Certified bond orders and spin correlations of a six-site piece of the square lattice in the Hubbard model

The sites, with one orbital each, lie on a square grid:

 1   2   3   4
 5   6

The six nearest-neighbour bonds are 1–2–3–4, 5–6, 1–5 and 2–6. The Hamiltonian is H = −t Σ hᵢⱼ + U Σ nᵢ↑nᵢ↓, where hᵢⱼ = Σσ (c†ᵢσ cⱼσ + h.c.) hops along a bond. Here t = 1 and U = 6, so energies are in units of t.

Consider the lowest state of this finite lattice model with six electrons and total spin S = Sᶻ = 0, or the equal mixture if there are several. We bound its expectation values of 10 local operators X, such as h₃₄, n₄↑n₄↓ and S₃·S₄. A bond's order is ⟨hᵢⱼ⟩/2.

Bounds are rounded outwards (lower ones down, upper ones up, after a tiny safety margin that can shift even round values). Ratios and percentages come from the printed numbers.

The one-electron levels are ±2.175, ±1.126 and 0 (twice), so six free electrons leave an open shell, with two in the two orbitals at 0. A Lanczos vector of spin 0 over 400 determinants shows that the lowest singlet has ⟨H⟩ ≤ −2.4661, against −1.9012 for the best determinant found, a correlation energy of 0.5649. So that singlet's ⟨X⟩ lies between the least and greatest values over all moments that obey its ceiling on ⟨H⟩, make ⟨A†B⟩ a positive semidefinite matrix, and have ⟨A†Z⟩ = 0 for Z = Σnᵢ − 6 and the total Sᶻ and S⁺. They are also invariant under spin rotations, particle–hole conjugation and the symmetry (1↔6). A and B run over 1, cᵢσ, nᵢ, nᵢ↑nᵢ↓, cᵢ↑cᵢ↓ and the spins Sᵢ and the families below, together with adjoints, spin-rotated images and i ↔ j.

level | added | moments | ⟨H⟩ ≥ | room under the ceiling | room/correlation energy | seconds for all X
1 | nᵢ↓cᵢ↑ on the 6 sites | 70 | −3.0360 | 0.5699 | 101% | 0.5
2 | Sᶻᵢcⱼ↑ + S⁻ᵢcⱼ↓ on the 6 bonds; Sᶻᵢcₖ↑ + S⁻ᵢcₖ↓ on the 5 pairs i, k two bonds apart; nᵢcⱼ↑ on the 6 bonds | 230 | −2.4965 | 0.0304 | 5.4% | 1.1
3 | Sᶻᵢ(nⱼ↓ − ½)cⱼ↑ + S⁻ᵢ(nⱼ↑ − ½)cⱼ↓ on the 6 bonds; c†c and cc on all 15 pairs (the D, Q and G conditions); three-site density matrices, ρ ⪰ 0 on the 7 connected triples; the spin-½ parts of c†cc, one factor per site, on the 7 connected triples | 697 | −2.4685 | 0.0024 | 0.42% | 11
4 | stationarity conditions, ⟨[H, A†B]⟩ = 0, true of any eigenstate, for A and B of the form cᵢ↑ or nᵢ↓cᵢ↑ | 701 | −2.4684 | 0.0023 | 0.41% | 12

Each end of each interval on ⟨X⟩ has its own verified certificate.

X | level 1 | level 2 | level 3 | level 4 | symmetry-averaged trial state
h₁₂ | [0.11, 1.20] | [0.52, 0.79] | [0.6186, 0.6934] | [0.6432, 0.6662] | 0.6547
h₁₅ | [0.18, 1.27] | [0.58, 0.84] | [0.6678, 0.7409] | [0.6995, 0.7102] | 0.7047
h₂₃ | [−0.14, 1.59] | [0.38, 0.88] | [0.505, 0.643] | [0.526, 0.616] | 0.567
h₃₄ | [−0.04, 1.75] | [0.74, 1.22] | [0.950, 1.082] | [0.987, 1.043] | 1.020
h₃₄ − h₂₃ | [−1.25, 1.54] | [−0.06, 0.75] | [0.331, 0.553] | [0.372, 0.516] | 0.453
n₂↑n₂↓ | [0.008, 0.198] | [0.046, 0.089] | [0.0582, 0.0701] | [0.0628, 0.0651] | 0.0638
n₄↑n₄↓ | [−0.001, 0.155] | [0.023, 0.062] | [0.0352, 0.0457] | [0.0390, 0.0413] | 0.0403
S₁·S₆ | [−0.74, 0.74] | [0.138, 0.216] | [0.1964, 0.2066] | [0.1972, 0.2039] | 0.2036
S₂·S₃ | [−0.73, 0.73] | [−0.40, −0.09] | [−0.258, −0.171] | [−0.251, −0.177] | −0.210
S₃·S₄ | [−0.75, 0.75] | [−0.66, −0.42] | [−0.618, −0.561] | [−0.614, −0.567] | −0.594

Level 2 proves that the spins on sites 1 and 6 are ferromagnetically correlated. Level 3 proves that ⟨h₃₄⟩ > ⟨h₂₃⟩. Subtracting level 4's intervals of h₃₄ and h₂₃ would give [0.371, 0.517], about the same as bounding the difference itself. Stationarity narrows the intervals by 15% for S₂·S₃ up to 85% for h₁₅.

A worse trial state raises the ceiling. At level 3 the interval for h₂₃ then grows like this:

ceiling raised by | room | interval | width/√room
0 | 0.0024 | [0.505, 0.643] | 2.8
0.002 | 0.0044 | [0.481, 0.668] | 2.8
0.007 | 0.0094 | [0.439, 0.712] | 2.8
0.04 | 0.0424 | [0.297, 0.871] | 2.8

From the first row to the third, the width goes as the room to the power 0.50, near the ½ expected if the least energy at fixed ⟨X⟩ is quadratic in ⟨X⟩.